One qubit and two modes with transverse and tilted coupling

With Pauli matrices X, Y, Z and untruncated oscillators a and b, in units of a's quantum,
H = 0.5Z + a†a + 0.5b†b + X(a + a†) + (0.6X + 0.3Z)(b + b†).
Bound the ground energy E from below, by sums of squares and by constraints on the ground state's moments.

Bounds are rounded outwards (lower ones down, upper ones up). Gaps and percentages come from the printed numbers, unless stated otherwise.

H is real. A Ritz state with up to 20 quanta gives E ≤ −1.96152989, which is S ≈ 1.46 below the uncoupled level at −0.500. Dropping the squares A†A with A = X + a and 0.5A†A with A = 1.2X + 0.6Z + b leaves −1.9 + 0.5Z, so E ≥ −2.4000, a gap of 0.30 S.

Any other squares A†A may be dropped too, if what remains acts on the qubit alone. Letting A combine a, a†, b, b† and qubit operators of the same symmetry gives −2.0989, closing 69% of that gap. Further terms in A, the best pair first, with the runners-up in brackets:
iYa and iYa†: −2.0205, 87% closed (in their place, the pair with iYb would reach about −2.0205 and that with Za −2.0314).
Xb and Xb†: −1.9817, 95% closed (in their place, the pair with Za would reach about −1.9845 and that with Xa −1.9947).
Xa and Xa†: −1.9712, 98% closed (in their place, the pair with iYb would reach about −1.9782 and that with Zb −1.9782).
Zb and Zb†: −1.9690, 98% closed (in their place, the pair with iYb would reach about −1.9691 and that with Za −1.9697).

Pruned and rounded, such a certificate is H = R + Σ Qᵢⱼvᵢ†vⱼ, with Q positive semidefinite and given by its lower triangle:
v = (1, X, Z, b, b†, iYa, iYa†, Xb, Xb†),
Q = [0.302; −0.023, 0.492; 0.25, 0.199, 1.133; −0.077, 0.438, 0.215, 0.411; 0.081, −0.02, 0.085, −0.03, 0.025; 0.073, −0.07, 0.913, 0.017, 0.047, 0.969; 0.073, 0.07, 0.087, 0.047, 0.017, 0, 0.031; 0.091, −0.002, 0.037, −0.023, 0.023, −0.023, 0.023, 0.032; 0.091, −0.002, 0.037, −0.023, 0.023, −0.023, 0.023, 0.03, 0.032].
Expanding reproduces H's terms with oscillators, for example:
Xa: 0.913 + 0.087 = 1
Xb: 0.091 + 0.091 + 0.438 − 0.02 = 0.6
Zb: 0.215 + 0.085 = 0.3
a†a: 0.969 + 0.031 = 1
b†b: 0.411 + 0.025 + 0.032 + 0.032 = 0.5
b: −0.077 + 0.081 − 0.002 − 0.002 = 0
iYa: 0.073 − 0.073 = 0
Za: 0.07 − 0.07 = 0
iYb: 0.037 − 0.037 = 0
b²: −0.03 + 0.03 = 0
What remains is R = −2.015, so E ≥ −2.015. This short version closes 88% of the first gap.

Allowing every A that is linear in the oscillators is the same as minimizing ⟨H⟩ over moments of degree 2 with all ⟨A†A⟩ ≥ 0, and gives −1.9690. An eigenstate also has ⟨[H, O]⟩ = 0, which that optimum violates. Of the most violated cases, these four gain most, with shares from unrounded bounds:
[H, Za] = −iY − Za − 2i(Ya² + Ya†a) − 1.2i(Yab + Yb†a) has the mean 0.080. Imposed alone, it closes 10% of what is left.
[H, Zb] = −0.3 − 0.6iY − 0.5Zb − 2i(Yab + Ya†b) − 1.2i(Yb² + Yb†b) has the mean 0.070. Imposed alone, it closes 7.8% of what is left.
[H, Xa] = −1 − Xa + iYa + 0.6i(Yab + Yb†a) has the mean 0.020. Imposed alone, it closes 2.6% of what is left.
[H, iYa] = −Z + Xa − iYa − 2(Za² + Za†a) + 0.6(Xab + Xb†a) − 1.2(Zab + Zb†a) has the mean 0.080. Imposed alone, it closes 2.1% of what is left.
A ground state has ⟨O†[H, O]⟩ ≥ 0 as well, since O cannot lower its energy. The cases that limit the fourth moments are
O = a²: ⟨2Xa†²a + 2a†²a²⟩ ≤ 0.
O = ab: ⟨0.6Xa†b†a + 0.3Za†b†a + Xa†b†b + 1.5a†b†ab⟩ ≤ 0.
O = b²: ⟨1.2Xb†²b + 0.6Zb†²b + b†²b²⟩ ≤ 0.

In the table O runs over the products whose commutator fits the degree, and ⟨Oᵢ†[H, Oⱼ]⟩ is a positive matrix.
constraints | moments | lower bound | gap/S | time
degree 2: squares | 32 | −1.9690 | 0.0051 | 10 ms
and [H, O] | 32 | −1.9626 | 7.3e-4 | 20 ms
and O†[H, O] | 32 | −1.9626 | 7.3e-4 | 20 ms
degree 4: squares alone | 145 | −1.9690 | 0.0051 | 90 ms
and O†[H, O] for O = a², ab, b² | 145 | −1.96251 | 6.7e-4 | 60 ms
and [H, O] | 145 | −1.96166 | 8.9e-5 | 80 ms
and O†[H, O] | 145 | −1.96153045 | 3.8e-7 | 0.1 s
Squares of degree 4 alone gain nothing, as their quartic terms cannot cancel. The solver's residuals are bounded with the ground state's ‖aᵏψ‖ ≤ 1 and ‖bᵏψ‖ ≤ 1.8ᵏ, which follow from taking those powers for O. Maximizing ⟨H⟩ under the last row's constraints gives E ≤ −1.83 with no trial state.

With ⟨H⟩ held below the Ritz bound, the sixth row encloses these moments of the equal mixture of ground states:
moment | first row's optimum (uncertified) | proved
⟨Z⟩ | −0.375 | [−0.3751, −0.3740]
⟨Xa⟩ | −0.875 | [−0.8703, −0.8696]
⟨Xb⟩ | −1.209 | [−1.222, −1.219]
⟨Zb⟩ | −0.487 | [−0.5023, −0.5012]
⟨a²⟩ | 0.875 | [0.8696, 0.8703]
⟨a†a⟩ | 0.850 | [0.849, 0.851]
⟨b†b⟩ | 1.723 | [1.760, 1.765]